Ground-state bootstrap of a circuit of five Josephson junctions on four islands

Superconducting islands 1, 2, 3 and 4 and the ground, 0, are joined by the junctions 1–3, 1–4, 2–0, 2–3 (area 2) and 3–0. A junction of the default area, 1, has capacitance C and Josephson energy 6, in units of e²/2C. A further capacitance C joins each of 1–2, 2–3 and 3–4. H = 4nᵀc⁻¹n + V, where c is the capacitance matrix in units of C, nⱼ = −i ∂/∂φⱼ counts Cooper pairs, with no cut-off, and
  V = −6 cos φ₂ − 6 cos φ₃ − 6 cos(φ₁ − φ₄) − 6 cos(φ₁ − φ₃) − 12 cos(φ₂ − φ₃).
Bound the ground energy E₀ on both sides.

Bounds, including derived ones, are rounded outwards (lower ones down, upper ones up). Gaps and growth factors come from the printed numbers.

Here c = [3, −1, −1, −1; −1, 5, −3, 0; −1, −3, 6, −1; −1, 0, −1, 2], so the charging energy is (148n₁² + 160n₁n₂ + 168n₁n₃ + 232n₁n₄ + 92n₂² + 144n₂n₃ + 152n₂n₄ + 92n₃² + 176n₃n₄ + 184n₄²)/41. The ground state is invariant under (φ₁, φ₂, φ₃, φ₄) → (−φ₁, −φ₂, −φ₃, −φ₄). For an angle θ, write i[H, θ] = 2κm with [θ, m] = i, and V′ = i[m, V]. The stationarity of m sin tθ is the recursion 2κt⟨m cos tθ m⟩ = ⟨V′ sin tθ⟩ − ½κt³⟨cos tθ⟩. For instance, at t = 1:
  θ = φ₁ − φ₄: κ = 100/41, m = 0.32n₁ + 0.04n₂ − 0.04n₃ − 0.68n₄, V′ = 0.24 sin φ₂ − 0.24 sin φ₃ + 6 sin(φ₁ − φ₄) + 2.16 sin(φ₁ − φ₃) + 0.96 sin(φ₂ − φ₃)
    ⟨m cos θ m⟩ = (3075 − 1250⟨cos(φ₁ − φ₄)⟩ + 1107⟨cos(φ₃ − φ₄)⟩ − 123⟨cos(φ₁ + φ₂ − φ₄)⟩ + 123⟨cos(φ₁ + φ₃ − φ₄)⟩ − 123⟨cos(φ₁ − φ₃ − φ₄)⟩ + 123⟨cos(φ₁ − φ₂ − φ₄)⟩ − 3075⟨cos(2φ₁ − 2φ₄)⟩ − 1107⟨cos(2φ₁ − φ₃ − φ₄)⟩ − 492⟨cos(φ₁ + φ₂ − φ₃ − φ₄)⟩ + 492⟨cos(φ₁ − φ₂ + φ₃ − φ₄)⟩)/5000
  θ = φ₁ − φ₃: κ = 72/41, m = (16n₁ + 2n₂ − 2n₃ + 7n₄)/18, V′ = (2 sin φ₂ − 2 sin φ₃ + 9 sin(φ₁ − φ₄) + 18 sin(φ₁ − φ₃) + 8 sin(φ₂ − φ₃))/3
    ⟨m cos θ m⟩ = (738 + 82⟨cos φ₁⟩ − 216⟨cos(φ₁ − φ₃)⟩ + 328⟨cos(φ₁ − φ₂)⟩ + 369⟨cos(φ₃ − φ₄)⟩ − 82⟨cos(φ₁ + φ₂ − φ₃)⟩ − 82⟨cos(φ₁ − 2φ₃)⟩ + 82⟨cos(φ₁ − φ₂ − φ₃)⟩ − 369⟨cos(2φ₁ − φ₃ − φ₄)⟩ − 738⟨cos(2φ₁ − 2φ₃)⟩ − 328⟨cos(φ₁ + φ₂ − 2φ₃)⟩)/864

For a real periodic F, H is the local energy ε = (H exp F)/exp F plus a positive form in the operators ∂ⱼ − ∂ⱼF. Take
  F = 0.8 cos φ₂ + 0.8 cos φ₃ + 0.9 cos(φ₁ − φ₄) + 0.9 cos(φ₁ − φ₃) + 1.8 cos(φ₂ − φ₃)
  ∂₁F = −0.9 sin(φ₁ − φ₄) − 0.9 sin(φ₁ − φ₃)
  ∂₂F = −0.8 sin φ₂ − 1.8 sin(φ₂ − φ₃)
  ∂₃F = −0.8 sin φ₃ + 0.9 sin(φ₁ − φ₃) + 1.8 sin(φ₂ − φ₃)
  ∂₄F = 0.9 sin(φ₁ − φ₄)
  ε = (−9667 − 288 cos φ₁ − 10060 cos φ₂ − 10060 cos φ₃ − 7800 cos(φ₁ − φ₄) − 9060 cos(φ₁ − φ₃) − 1296 cos(φ₁ − φ₂) + 1472 cos 2φ₂ + 2304 cos(φ₂ + φ₃) − 23304 cos(φ₂ − φ₃) + 1472 cos 2φ₃ − 1458 cos(φ₃ − φ₄) + 144 cos(φ₁ + φ₂ − φ₄) + 288 cos(φ₁ + φ₂ − φ₃) − 144 cos(φ₁ + φ₃ − φ₄) + 144 cos(φ₁ − φ₃ − φ₄) + 288 cos(φ₁ − 2φ₃) − 144 cos(φ₁ − φ₂ − φ₄) − 288 cos(φ₁ − φ₂ − φ₃) + 1440 cos(2φ₂ − φ₃) + 1440 cos(φ₂ − 2φ₃) + 2025 cos(2φ₁ − 2φ₄) + 1458 cos(2φ₁ − φ₃ − φ₄) + 1458 cos(2φ₁ − 2φ₃) + 648 cos(φ₁ + φ₂ − φ₃ − φ₄) + 1296 cos(φ₁ + φ₂ − 2φ₃) − 648 cos(φ₁ − φ₂ + φ₃ − φ₄) + 3240 cos(2φ₂ − 2φ₃))/2050
A sum of squares proves ε ≥ −27.4, so E₀ ≥ −27.4.

At level L, an operator O combines products of up to L of V's exponentials, and of up to L − 1 with one nⱼ. Every state has ⟨O†O⟩ ≥ 0, and the ground state is stationary and has ⟨O†[H, O]⟩ ≥ 0 too. The least and greatest ⟨H⟩ that they allow bound E₀, by exactly checked semidefinite duals. The gap is from the lower bound to the best trial energy, relative to the zero-point energy, E₀ − min V ≈ 10.5.

L | operators | lower, from ⟨O†O⟩ alone | lower | upper | gap | seconds
1 | 15 | −26.30 | −26.17 | none | 0.064 | 0.1
2 | 99 | −25.537 | −25.506 | −23.57 | 0.0011 | 110

Trial states give E₀ ≤ −19.61 (a product state) and E₀ ≤ −25.494 (all |nⱼ| ≤ 9). With constraints left out at level 2:

restriction | lower | distance from the best trial energy grows by
no exponential multiplies an nⱼ | −25.63 | ×11
no product of two exponentials | −25.561 | ×5.6
no new operator uses φ₂ | −25.508 | ×1.2

The constraints bound other means too. The last two columns are uncertified.

mean of | certified at level 2, with ⟨H⟩ ≤ the trial energy | an optimum of ⟨O†O⟩ ≥ 0 at level 1 | product state
cos(φ₁ − φ₃) | [0.8115, 0.8174] | 0.82 | 0.68
cos(φ₁ − φ₄) | [0.7721, 0.7816] | 0.78 | 0.48

With a flux phase of π on junction 2–3 instead, level 2 and a trial state put E₀ in [−17.698, −17.687], higher by at least 7.79. The harmonic approximation min V + ½Σω, with min V ≈ −36 and ω ≈ 3.57, 5.07, 6.41, 6.93, gives −25.01, which is provably too high.